The saturation field of the spin-3/2 Heisenberg sawtooth chain with biquadratic exchange

Each cell n ∈ ℤ has spins aₙ and bₙ of length 3/2 (ħ = 1), and

H = H₀ − h Sᶻ_total, with H₀ = Σₙ [aₙ·bₙ + bₙ·aₙ₊₁ + 1.5 aₙ·aₙ₊₁ − 0.5 [(aₙ·bₙ)² + (bₙ·aₙ₊₁)²] − 0.75 (aₙ·aₙ₊₁)²].

Bracket h_sat, the least h at which the polarized state is a ground state.

Bounds, and their ratios to the one-magnon threshold h₁, are rounded outwards (lower ones down, upper ones up). Those ratios and the excesses come from the printed numbers.

The polarized state has ⟨H₀⟩ = 2 × 9/4 + 1.5 × 9/4 − 2 × 0.5 × 81/16 − 0.75 × 81/16 = −63/64 per cell. A magnon (one spin lowered by a step) of momentum k costs an eigenvalue of h + T, where the Hermitian matrix T has

T_aa = −1.875 + 1.125 cos k, T_bb = −0.75, T_ab = 0.375 (1 + e^(−ik)).

With u = cos k, det(h + T) = h² + 1.125uh − 2.625h − 1.125u + 1.125. This is h(h − 1.5) at k = 0 and (h − 3)(h − 0.75) at k = π. Over all k, the largest root in h occurs at k = π. Below it a magnon lowers the energy, so h_sat ≥ h₁ = 3, where det(h + T) = 2.25(u + 1).

N magnons that change H₀ by E prove h_sat ≥ −E/N. A site named twice is lowered twice. On Bloch sums of the magnon pairs a₁a₁, a₁b₁, a₁a₂ and b₁b₁ with momentum 0, H₀ changes by [[−15.75, 1.25√3, 3.75√3, −3], [1.25√3, −4.375, 0.375, 1.25√3], [3.75√3, 0.375, −6.375, 0], [−3, 1.25√3, 0, −4.5]], with lowest level at most −19.8495, so h_sat ≥ 9.9247, above h₁. Each row below limits the span from the first magnon to the last, in sites ordered a₁, b₁, a₂, …, which cramps the larger N.

N | greatest span | states | momentum | mean span | h_sat ≥ | above h₁?
2 | 48 | 98 | 0 | 0.4 | 10.0738 | yes
3 | 24 | 650 | π | 0.7 | 11.9869 | yes
4 | 12 | 908 | 0 | 4.6 | 10.1379 | yes
5 | 8 | 956 | π | 5.4 | 10.9204 | yes
6 | 6 | 784 | 0 | 4.8 | 11.1917 | yes

The three magnons favour a₁a₁a₁ (66%), a₁a₁a₂ (13%) and a₁a₂a₂ (13%), with the rest spread over other configurations.

From above, H is the sum of the translates of

K = a₁·b₁ + b₁·a₂ + (3/2) a₁·a₂ − (1/2) [(a₁·b₁)² + (b₁·a₂)²] − (3/4) (a₁·a₂)² − h[(1/2) (aᶻ₁ + aᶻ₂) + bᶻ₁],

whose polarized state lies below all its states with 1, 2, 3 and 4 magnons beyond h ≈ 3.000, 11.481, 13.658 and 8.345 respectively (no larger number needs more than the highest of these), so h_sat ≤ 13.658. Longer runs of sites, and added terms that cancel between translates, give these upper bounds:

best cluster tried of each length | equal shares | best terms added | excess over 11.9869 | time
a₁b₁a₂ | 13.658 | 13.658 | 14% | 0.1 s
a₁…b₂ | 14.679 | 13.577 | 13% | 0.2 s
a₁…a₃ | 16.572 | 12.412 | 3.5% | 2 s

So 11.9869 ≤ h_sat ≤ 12.412, which is 3.9 to 4.2 times h₁. The lower bound comes from the row with N = 3 and greatest span 24, and the upper from the row a₁…a₃, by separate certificates that are not printed.

With coupling g on (aₙ·aₙ₊₁)², and 2, 3 and 4 magnons kept within spans of only 32, 16 and 10 sites, which can understate or hide their binding:

g | h₁ | reached at | from 2 to 4 magnons | best upper bound on a₁…a₃
−0.375 | 6.375 | k = π | 10.7182 (N = 3) | 11.0350
−1.125 | 1.5 | k = 0 | 13.3320 (N = 3) | 13.8361
−1.5 | 1.5 | k = 0 | 14.7131 (N = 3) | 15.2854
−2.25 | 1.5 | k = 0 | 17.5262 (N = 3) | 18.2197
−3 | 1.5 | k = 0 | 20.3717 (N = 3) | 21.1764